Two qubits with antisymmetric exchange, and two modes with transverse coupling

With Pauli matrices X, Y, Z and untruncated oscillators a and b, in units of a's quantum,
H = Z₁ + 2Z₂ − 0.25(X₁Z₂ − Z₁X₂) + a†a + b†b + 0.5(X₁ − X₂)(a + a†) + 0.6X₁(b + b†).
Bound the ground energy E from below, by sums of squares and by constraints on the ground state's moments.

Bounds are rounded outwards (lower ones down, upper ones up). Gaps and percentages come from the printed numbers, unless stated otherwise.

H is real. A Ritz state with up to 10 quanta gives E ≤ −3.41563947, which is S ≈ 0.369 below the uncoupled level at −3.0463. Dropping the squares A†A with A = 0.5(X₁ − X₂) + a and A†A with A = 0.6X₁ + b leaves −0.86 + Z₁ + 2Z₂ + 0.5X₁X₂ − 0.25(X₁Z₂ − Z₁X₂), so E ≥ −3.9472, a gap of 1.4 S.

Any other squares A†A may be dropped too, if what remains acts on the qubits alone. Letting A combine a, a†, b, b† and qubit operators of the same symmetry gives −3.4476, closing 94% of that gap. Further terms in A, the best pair first, with the runners-up in brackets:
Z₁b and Z₁b†: −3.4322, 97% closed (in their place, the pair with Z₁Z₂b would reach about −3.4340 and that with Z₁a −3.4363).
X₁a and X₁a†: −3.4240, 98% closed (in their place, the pair with X₁Z₂a would reach about −3.4260 and that with X₂a −3.4272).
X₁b and X₁b†: −3.4202, 99% closed (in their place, the pair with X₁Z₂b would reach about −3.4208 and that with Z₁a −3.4221).
X₁X₂a and X₁X₂a†: −3.4181, 99.5% closed (in their place, the pair with iY₁Z₂a would reach about −3.4185 and that with Z₁Z₂a −3.4185).

Pruned and rounded, such a certificate is H = R + Σ Qᵢⱼvᵢ†vⱼ, with Q positive semidefinite and given by its lower triangle:
v = (X₁, iY₁, X₂, iY₂, Z₁Z₂, a, a†, b, b†),
Q = [0.815; −0.5, 0.41; 0, −0.01, 1.061; −0.037, 0, −1, 0.962; 0.065, −0.125, −0.104, 0.125, 0.09; 0.406, −0.114, −0.319, 0.188, −0.076, 0.923; 0.094, −0.114, −0.181, 0.188, 0.076, 0, 0.077; 0.461, −0.138, −0.012, −0.001, −0.054, −0.044, 0, 0.948; 0.139, −0.138, 0.012, −0.001, 0.054, 0, 0.044, 0, 0.052].
Expanding reproduces H's terms with oscillators, for example:
X₁a: 0.406 + 0.094 = 0.5
X₂a: −0.319 − 0.181 = −0.5
X₁b: 0.461 + 0.139 = 0.6
a†a: 0.923 + 0.077 = 1
b†b: 0.948 + 0.052 = 1
iY₁a: 0.114 − 0.114 = 0
iY₂a: −0.188 + 0.188 = 0
iY₁b: 0.138 − 0.138 = 0
X₂b: −0.012 + 0.012 = 0
iY₂b: 0.001 − 0.001 = 0
What remains is R = −3.467, so E ≥ −3.467. This short version closes 90% of the first gap.

Allowing every A that is linear in the oscillators is the same as minimizing ⟨H⟩ over moments of degree 2 with all ⟨A†A⟩ ≥ 0, and gives −3.41601. An eigenstate also has ⟨[H, O]⟩ = 0, which that optimum violates. Of the most violated cases, these four gain most, with shares from unrounded bounds:
[H, X₁X₂b²] = −1.2X₂b + 0.5i(Y₁b² − Y₂b²) − 2X₁X₂b² + 4iX₁Y₂b² + 2iY₁X₂b² has the mean −0.046. Imposed alone, it closes 17% of what is left.
[H, Z₁X₂b] = −0.6iY₁X₂ − Z₁X₂b + 4iZ₁Y₂b − i(Y₁X₂ab + Y₁X₂a†b) − 1.2i(Y₁X₂b² + Y₁X₂b†b) has the mean 0.015. Imposed alone, it closes 8.1% of what is left.
[H, X₁b²] = −1.2b − 2X₁b² + 2iY₁b² + 0.5iY₁X₂b² has the mean −0.017. Imposed alone, it closes 7.8% of what is left.
[H, Y₁Y₂b] = 0.6iZ₁Y₂ − 2iX₁Y₂b − 4iY₁X₂b − Y₁Y₂b − i(Y₁Z₂ab + Y₁Z₂a†b − Z₁Y₂ab − Z₁Y₂a†b) + 1.2i(Z₁Y₂b² + Z₁Y₂b†b) has the mean 0.011. Imposed alone, it closes 4.1% of what is left.
A ground state has ⟨O†[H, O]⟩ ≥ 0 as well, since O cannot lower its energy. The cases that limit the fourth moments are
O = a²: ⟨X₁a†²a − X₂a†²a + 2a†²a²⟩ ≤ 0.
O = ab: ⟨0.6X₁a†b†a + 0.5(X₁a†b†b − X₂a†b†b) + 2a†b†ab⟩ ≤ 0.
O = b²: ⟨1.2X₁b†²b + 2b†²b²⟩ ≤ 0.

In the table O runs over the products whose commutator fits the degree, and ⟨Oᵢ†[H, Oⱼ]⟩ is a positive matrix.
constraints | moments | lower bound | gap/S | time
degree 2: squares | 125 | −3.41601 | 0.0010 | 30 ms
and [H, O] | 125 | −3.415739 | 2.7e-4 | 30 ms
and O†[H, O] | 125 | −3.415734 | 2.6e-4 | 0.1 s
degree 4: squares alone | 571 | −3.41601 | 0.0010 | 0.6 s
and O†[H, O] for O = a², ab, b² | 571 | −3.415661 | 5.8e-5 | 0.5 s
and [H, O] | 571 | −3.4156464 | 1.9e-5 | 0.9 s
and O†[H, O] | 571 | −3.41563952* | 1.4e-7 | 3 s
*Proved, but the solver was too inaccurate to tell whether these constraints give more.
Squares of degree 4 alone gain nothing, as their quartic terms cannot cancel. The solver's residuals are bounded with the ground state's ‖aᵏψ‖ ≤ 1 and ‖bᵏψ‖ ≤ 0.6ᵏ, which follow from taking those powers for O. Maximizing ⟨H⟩ under the last row's constraints gives E ≤ −3.4156394 with no trial state.

With ⟨H⟩ held below the Ritz bound, the sixth row encloses these moments of the equal mixture of ground states:
moment | first row's optimum (uncertified) | proved
⟨Z₁⟩ | −0.723 | [−0.7230, −0.7228]
⟨Z₂⟩ | −0.949 | [−0.9483, −0.9482]
⟨X₁Z₂⟩ | 0.521 | [0.5227, 0.5229]
⟨Z₁X₂⟩ | −0.185 | [−0.1859, −0.1858]
⟨X₁a⟩ | −0.368 | [−0.3678, −0.3677]
⟨X₂a⟩ | 0.208 | [0.2083, 0.2084]
⟨X₁b⟩ | −0.345 | [−0.3425, −0.3424]
⟨a²⟩ | 0.288 | [0.2880, 0.2881]
⟨a†a⟩ | 0.213 | [0.2135, 0.2137]